Heat-bath dynamics of the Blume–Emery–Griffiths chain

Each site of an infinite chain has a spin +, 0 or −. There may be no bond +− or −+. A configuration's weight has a factor 3 for each bond ++ or −−. At rate 1 each site is redrawn given all the others. Bound the generator's gap Δ in equilibrium.

All bounds are rounded outwards (lower ones down, upper ones up). The percentage width comes from the printed bounds, as does the factor after “at least”, which is rounded down.

Minus the generator is H = Σhᵢ, with projectors hᵢ = 1 − (conditional average over site i). In each context, with a dot for that site, the odds of +:0:− are
9:1:0 in +·+
3:1:0 in +·0 0·+
1:1:1 in 0·0
0:1:3 in 0·− −·0
0:1:9 in −·−
Elsewhere its value is forced.
The moves connect all fillings of 2 or more sites, so only constants are invariant.

Path coupling gives Δ ≥ κ if a one-site difference between two copies always heals faster, by κ, than it spreads. The same update rule extends to forbidden configurations, so the copies may pass through those. The difference heals at rate 1, and spreads at the total variation by which it shifts a neighbour's law. When the site beyond is +, 0, −, that is:
difference | either side | worst total
+/0 | 3/20, 5/12, 3/4 | 3/2
+/− | 9/10, 3/4, 9/10 | 9/5
0/− | 3/4, 5/12, 3/20 | 3/2
So κ = 1 − 9/5 = −4/5, which fails.

H² is H plus anticommutators, and only nearby ones can be negative. They obey {hᵢ,hⱼ} ≥ −c(hᵢ + hⱼ), with c the largest canonical correlation below 1 between the two sites, given the rest. The leading cases, one for each nonzero value:
context | joint weights | c²
+··+ | [[27,3,0], [3,1,0], [0,0,0]] | 18²/(30·4·30·4) = 9/400
+··0 | [[9,3,0], [1,1,1], [0,0,0]] | 5/16
+··− | [[0,3,0], [0,1,3], [0,0,0]] | 9²/(3·4·4·3) = 9/16
So c ≤ 3/4: H² ≥ (1 − 2c)H has coefficient −1/2 and fails.

The transfer matrix on +, 0, − is [[3,1,0], [1,1,1], [0,1,3]]. From (x − 3)(x² − 4x + 1) = 0 its top eigenvalue is 2 + √3, with eigenvector (1, 0.7321, 1). Unrounded, these give P(++) = 0.31699, P(+0) = 0.07735, P(0+) = 0.07735, P(00) = 0.05662, P(0−) = 0.07735, P(−0) = 0.07735, P(−−) = 0.31699.

Upper bounds. A test function Σₓe^(ikx)uₓ gives Δ ≤ f/S, its Dirichlet form over its variance, per site. Below, [w] is 1 where the string w occurs and 0 elsewhere. For u = spin at k = 0, f sums probability × rate × |change|² over one direction of each move that contributes: +(0→+)+ 0.02831 × 9/10 × 1; +(0→+)0 0.02073 × 3/4 × 1; 0(0→+)+ 0.02073 × 3/4 × 1; 0(0→+)0 0.01517 × 1/3 × 1; 0(−→+)0 0.01517 × 1/3 × 4; 0(−→0)0 0.01517 × 1/3 × 1; 0(−→0)− 0.06218 × 1/4 × 1; −(−→0)0 0.06218 × 1/4 × 1; −(−→0)− 0.2548 × 1/10 × 1. S is the Fourier sum of the covariances at all distances, and both come from unrounded values. The best few distinct bounds from each length of string, with k the best multiple of π/2 or π/3 for each u:
u | mean | covariance at distance 0, 1, … | k | S | f | Δ ≤
spin | 0 | 0.789, 0.634, 0.510 | 0 | 7.25 | 0.143 | 0.0198
[+] | 0.394 | 0.239, 0.161, 0.128 | 0 | 1.86 | 0.0667 | 0.0359
[0] | 0.211 | 0.167, 0.0120, 0.000859 | 0 | 0.192 | 0.123 | 0.641
[+] − [0] | 0.183 | 0.572, 0.185, 0.129 | 0 | 2.25 | 0.313 | 0.140
[++] | 0.317 | 0.217, 0.154, 0.104 | 0 | 1.5736 | 0.13301 | 0.0846
[+0] | 0.0774 | 0.0714, −0.00598, −0.000430 | 0 | 0.0585 | 0.0356 | 0.609
[+++] | 0.255 | 0.190, 0.140, 0.0997 | 0 | 1.347 | 0.2063 | 0.154
[++0] | 0.0622 | 0.0583, −0.00387, −0.00387 | 0 | 0.04225 | 0.02354 | 0.558
Optimizing u on 2, 3, 4, 5, 6 sites (4, 10, 24, 58, 140 parameters, 0.2 s) gives Δ ≤ 0.0177, 0.0150, 0.0145, 0.0143, 0.0143 at k = 0.

Lower bounds. Let εₘ be the least nonzero level of m consecutive terms with the worst fixed boundary. Terms more than 1 apart commute, so their products are ≥ 0, and ‖h‖ ≤ 1. Squaring the block and adding its translates, as Knabe did, then gives Δ ≥ (mεₘ − 1)/(m − 1), which no length below makes positive. A semidefinite program also finds a γ for which H² − γH splits into positive m-term pieces and positive distant products, so Δ ≥ γ.
m | largest matrix | εₘ ≥ | that boundary | unknowns in the program | γ | seconds
2 | 7 | 1/4 | +…− | 9 | fails (≈ −0.50) | 0.03
3 | 17 | 0.1162 | 0…0 | 79 | fails (≈ −0.11) | 0.05
4 | 41 | 0.0721 | 0…0 | 528 | fails (≈ −0.011) | 0.2
5 | 99 | 0.0528 | 0…0 | 3244 | 0.00826 | 9
6 | 239 | 0.0424 | 0…0 | – | not run | 0.1

So 0.00826 ≤ Δ ≤ 0.0143, a width of 42% of the upper bound. The level ε₆ exceeds Δ by a factor of at least 2.9.